²⁹Mg in Elliott's model with pairing: Casimir bounds

²⁹Mg is modelled as four protons and nine neutrons in the sd shell, a finite basis of six oscillator orbitals, outside ¹⁶O. In MeV,
H = −0.05 Q·Q − 0.2 P,
where Q = Σ √(16π/5) r²Y₂ is Elliott's quadrupole operator within the shell (oscillator length 1), and P is isovector pairing, which has the eigenvalue 6 on one fully coherent L = S = 0 pair. Bound the ground-state energy E.

After allowing for any numerical error, bounds are rounded outwards (lower ones down, upper ones up). Gaps come from the printed numbers.

E is at least the sum of the terms' separate minima, which group theory bounds. Q·Q = 4C − 3L(L + 1) ≤ 4C, with the SU(3) Casimir C = λ² + μ² + λμ + 3λ + 3μ. The orbital symmetry is a Young diagram of 13 boxes, with at most four columns (for the four spin–isospin states), the first two holding at least 9. Its greatest C comes from giving its rows to orbitals (n_z, n_x, n_y) in an extreme order, with λ = Σ(n_z − n_x) and μ = Σ(n_x − n_y). For [4 4 2 2 1],
4·(2,0,0) + 4·(1,1,0) + 2·(1,0,1) + 2·(0,2,0) + (0,1,1) = (14, 9, 3), so (λ, μ) = (5, 6) and C = 124.
The best eight of the twelve diagrams are:
diagram | quanta | (λ, μ) | C | −0.2 C
[4 4 2 2 1] | (14, 9, 3) | (5, 6) | 124 | −24.8
[4 3 3 2 1] | 4·(2,0,0) + 3·(1,1,0) + 3·(0,2,0) + 2·(1,0,1) + (0,1,1) = (13, 10, 3) | (3, 7) | 109 | −21.8
[4 4 2 1 1 1] | 4·(2,0,0) + 4·(1,1,0) + 2·(1,0,1) + (0,2,0) + (0,1,1) + (0,0,2) = (14, 7, 5) | (7, 2) | 94 | −18.8
[4 3 3 1 1 1] | 4·(2,0,0) + 3·(1,1,0) + 3·(1,0,1) + (0,2,0) + (0,1,1) + (0,0,2) = (14, 6, 6) | (8, 0) | 88 | −17.6
[4 3 2 2 2] | 4·(2,0,0) + 3·(1,1,0) + 2·(1,0,1) + 2·(0,2,0) + 2·(0,1,1) = (13, 9, 4) | (4, 5) | 88 | −17.6
[3 3 3 3 1] | 3·(2,0,0) + 3·(1,1,0) + 3·(1,0,1) + 3·(0,2,0) + (0,1,1) = (12, 10, 4) | (2, 6) | 76 | −15.2
[4 3 2 2 1 1] | 4·(2,0,0) + 3·(1,1,0) + 2·(1,0,1) + 2·(0,2,0) + (0,1,1) + (0,0,2) = (13, 8, 5) | (5, 3) | 73 | −14.6
[3 3 3 2 2] | 3·(2,0,0) + 3·(1,1,0) + 3·(0,2,0) + 2·(1,0,1) + 2·(0,1,1) = (11, 11, 4) | (0, 7) | 70 | −14

The SO(5) quasi-spin Casimir gives P = (13 − v)(17 − v)/8 + [t(t + 1) − T(T + 1)]/2, when v nucleons of isospin t are unpaired. For T ≥ 5/2, its greatest values are 20 at (v, t, T) = (1, 1/2, 5/2), 33/2 at (1, 1/2, 7/2), 15 at (3, 3/2, 5/2), 27/2 at (3, 1/2, 5/2) and 12 at (1, 1/2, 9/2). Together, E ≥ −24.8 − 0.2·20 = −28.8 MeV.

The density-matrix conditions DQG (⟨O†O⟩ ≥ 0 for O quadratic in the nucleon operators) and T1, T2 (⟨O†O + OO†⟩ ≥ 0 for cubic O), averaged over isospin with ⟨T²⟩ ≥ 35/4, treat the terms together. The caps Q·Q ≤ 496 and P ≤ 20 can be added to them. Gaps to the best upper bound are shares of the quadrupole energy's cap, 24.8 MeV, and the relaxations' means are uncertified.
method | bound | gap | ⟨Q·Q⟩ | ⟨P⟩ | time
separate minima | ≥ −28.80 | 9.6% | – | – | –
DQG | ≥ −47.75 | 86% | 864.33 | 22.66 | 90 ms
DQG, caps | ≥ −28.80 | 9.6% | 496.00 | 20.00 | 80 ms
DQG, T1, T2 | ≥ −31.19 | 19% | 563.15 | 15.12 | 0.7 s
DQG, T1, T2, caps | ≥ −28.80 | 9.6% | 496.00 | 20.00 | 0.7 s
Hartree–Fock | ≤ −23.21 | – | 432.38 | 7.98 | 0.1 s
diagonalization | ≤ −26.42 | – | 488.27 | 10.06 | 1 s

The DQG optimum exceeds Q·Q's cap by 368.33 and P's cap by 2.66. Adding one cap alone raises its bound to −29.46 for Q·Q and −47.34 for P. With T1 and T2, the optimum exceeds Q·Q's cap by 67.15. Bounding only the mean of T² admits states of lower isospin, for which these caps needn't hold. In the best trial state, the terms fall short of their caps by 0.05·(496 − 488.27) ≈ 0.39 MeV (Q·Q) and 0.2·(20 − 10.06) ≈ 1.99 MeV (P). In all, −28.80 ≤ E ≤ −26.42 MeV. Any other diagram raises the separate minima by at least 3, and E is at most 2.38 above them, so the ground state has weight at least 1 − 2.38/3 ≥ 0.20 in [4 4 2 2 1].